Handy–Bessis bounds for a linear rotor in the potential −8 cos²θ + 20 cos⁴θ, with M = 1

A linear rigid rotor at an angle θ to a field has H = J² + V, with V = −8 cos²θ + 20 cos⁴θ, in units of its rotational constant. Its angular momentum about the field is M = 1, and J is not truncated. Bound the lowest level of this sector, E₀.

Bounds, including derived ones, are rounded outwards (lower ones down, upper ones up). Widths and widening factors come from the printed numbers.

Let z = cos θ, with a prime for d/dz. The lowest state has no node, so μₜ = ∫zᵗ Gψ dz, with G = (1 − z²)^(1/2), are the moments of a positive measure. For a test function Gh, (H − E)Gh = GR with
  R = (z² − 1)h″ + 4zh′ + (20z⁴ − 8z² + 2 − E)h.
At E = E₀, ∫GRψ dz = 0. Taking h = zᵗ for even t gives
  20μₜ₊₄ − 8μₜ₊₂ + [(t + 1)(t + 2) − E]μₜ − t(t − 1)μₜ₋₂ = 0
With μ₀ = 1, in terms of E and μ₂,
  μ₄ = −0.1 + 0.05E + 0.4μ₂
  μ₆ = 0.06 + 0.02E − 0.44μ₂ + 0.05Eμ₂
  μ₈ = (348 − 144E + 5E² − 352μ₂ + 80Eμ₂)/2000
  μ₁₀ = (−2484 − 68E + 20E² + 17616μ₂ − 1460Eμ₂ + 25E²μ₂)/10000
  μ₁₂ = (−142872 + 77196E − 2810E² + 25E³ + 52928μ₂ − 21440Eμ₂ + 600E²μ₂)/200000

Their Hankel matrix must be positive, also when weighted by 1 − z². For instance,
  μ₄ − μ₂² = −0.1 + 0.05E + 0.4μ₂ − μ₂² ≥ 0
  μ₂μ₆ − μ₄² = (−4 + 4E − E² + 56μ₂ − 8Eμ₂ − 240μ₂² + 20Eμ₂²)/400 ≥ 0
Where that fails, some h has R > 0, which the integral above forbids at E₀. At E = 1,
  h = 1
  h′ = 0
  h″ = 0
  R = 20z⁴ − 8z² + 1
R is positive for −1 < z < 1, with minimum 0.20 at z ≈ ±0.447. As h > 0 too, the local energy E + R/h exceeds E, and E₀ > 1 (Barta).
At E = 1.95,
  h = z⁶ − 3.4z⁴ + 0.1z² + 4.8
  h′ = 6z⁵ − 13.6z³ + 0.2z
  h″ = 30z⁴ − 40.8z² + 0.2
  R = 20z¹⁰ − 76z⁸ + 83.25z⁶ − 30.17z⁴ + 3.405z² + 0.04
R is positive for −1 < z < 1, with minimum 0.023 at z ≈ ±0.527. Also h > 0, so E₀ > 1.95.
At E = 3.6,
  h = z² − 1.5
  h′ = 2z
  h″ = 2
  R = 20z⁶ − 38z⁴ + 20.4z² + 0.4
R is positive for −1 < z < 1, with minimum 0.40 at z = 0. Here h < 0, so the local energy E + R/h is below E, and E₀ < 3.6.
At E = 2.15,
  h = z⁴ + 0.1z² − 1.6
  h′ = 4z³ + 0.2z
  h″ = 12z² + 0.2
  R = 20z⁸ − 6z⁶ − 4.95z⁴ + 1.785z² + 0.04
R is positive for −1 < z < 1, with minimum 0.040 at z = 0. Here h < 0, so the local energy E + R/h is below E, and E₀ < 2.15.
The table has the best bounds found as more moments are used, each with an exactly checked h. Diagonalization guides the search for E. The interval's width is relative to the first excitation energy in this sector, E₁ − E₀ ≈ 4.98.

moments up to | largest parity block | E₀ | width | seconds
z⁴ | 2 | [1.1, 14.1] | 2.6 | 0.05
z⁶ | 2 | [1.1, 3.2] | 0.42 | 0.05
z⁸ | 3 | [1.77, 2.11] | 0.068 | 0.03
z¹⁰ | 3 | [1.960, 2.013] | 0.011 | 0.03
z¹² | 4 | [1.9882, 1.9960] | 0.0016 | 0.03
z¹⁴ | 4 | [1.99090, 1.99136] | 9.2×10⁻⁵ | 0.04
z¹⁶ | 5 | [1.991051, 1.991124] | 1.5×10⁻⁵ | 0.03
z²⁰ | 6 | [1.99109425, 1.99109463] | 7.6×10⁻⁸ | 0.06

With moments up to z⁸: leaving out the matrix weighted by 1 − z² widens the interval to [1.1, 2.11], by a factor of 3.0.

E₀ is concave in the coefficient of z² in V, with slope ⟨z²⟩. The same method gives E₀ ≥ 1.8210996 at −9 and E₀ ≥ 2.1556054 at −7. The chords to E₀ ≤ 1.99109463 at −8 put ⟨z²⟩ in [0.1645, 0.1700], and diagonalization gives 0.1672.

Perturbation theory about the free rotor multiplies its lowest state by 1 + h₁ + h₂ + …, with
  h₁ = (−2z² − 25z⁴)/35
  h₂ = (711936z² + 597900z⁴ + 710500z⁶ + 1378125z⁸)/8489250
Its partial sums, of the terms as rounded, compare with the best bounds on E₀ as follows.

order | energy term | sum | (sum − nearer bound)/(E₁ − E₀)
0 and 1 | 74/35 ≈ 2.114286 | 2.114286 | 0.025
2 | ≈ −0.167726 | 1.946560 | −0.0089
3 | ≈ 0.059939 | 2.006499 | 0.0031
4 | ≈ −0.020208 | 1.986291 | −9.6×10⁻⁴
5 | ≈ 0.006077 | 1.992368 | 2.6×10⁻⁴
6 | ≈ −0.001513 | 1.990855 | −4.8×10⁻⁵

Let E* be the lowest level for M = 2. With test functions (1 − z²) h,
  R = (z² − 1)h″ + 6zh′ + (20z⁴ − 8z² + 6 − E)h
  20μₜ₊₄ − 8μₜ₊₂ + [(t + 2)(t + 3) − E]μₜ − t(t − 1)μₜ₋₂ = 0
  μ₄ = −0.3 + 0.05E + 0.4μ₂
  μ₆ = −0.02 + 0.02E − 0.84μ₂ + 0.05Eμ₂
  μ₈ = (1244 − 224E + 5E² − 1152μ₂ + 80Eμ₂)/2000
At E = 5.63,
  h = −z⁴ + 0.3z² + 2.5
  h′ = −4z³ + 0.6z
  h″ = −12z² + 0.6
  R = −20z⁸ + 14z⁶ + 11.23z⁴ − 3.689z² + 0.325
R is positive for −1 < z < 1, with minimum 0.059 at z ≈ ±0.371. Also h > 0, so E* > 5.63.
At E = 5.83,
  h = z⁴ − 0.17z² − 1.9
  h′ = 4z³ − 0.34z
  h″ = 12z² − 0.34
  R = 20z⁸ − 11.4z⁶ − 0.47z⁴ + 0.7911z² + 0.017
R is positive for −1 < z < 1, with minimum 0.017 at z = 0. Here h < 0, so the local energy E + R/h is below E, and E* < 5.83.
Moments up to z²⁰ put E* in [5.78356179, 5.78356188], and E* − E₀ in [3.79246716, 3.79246763].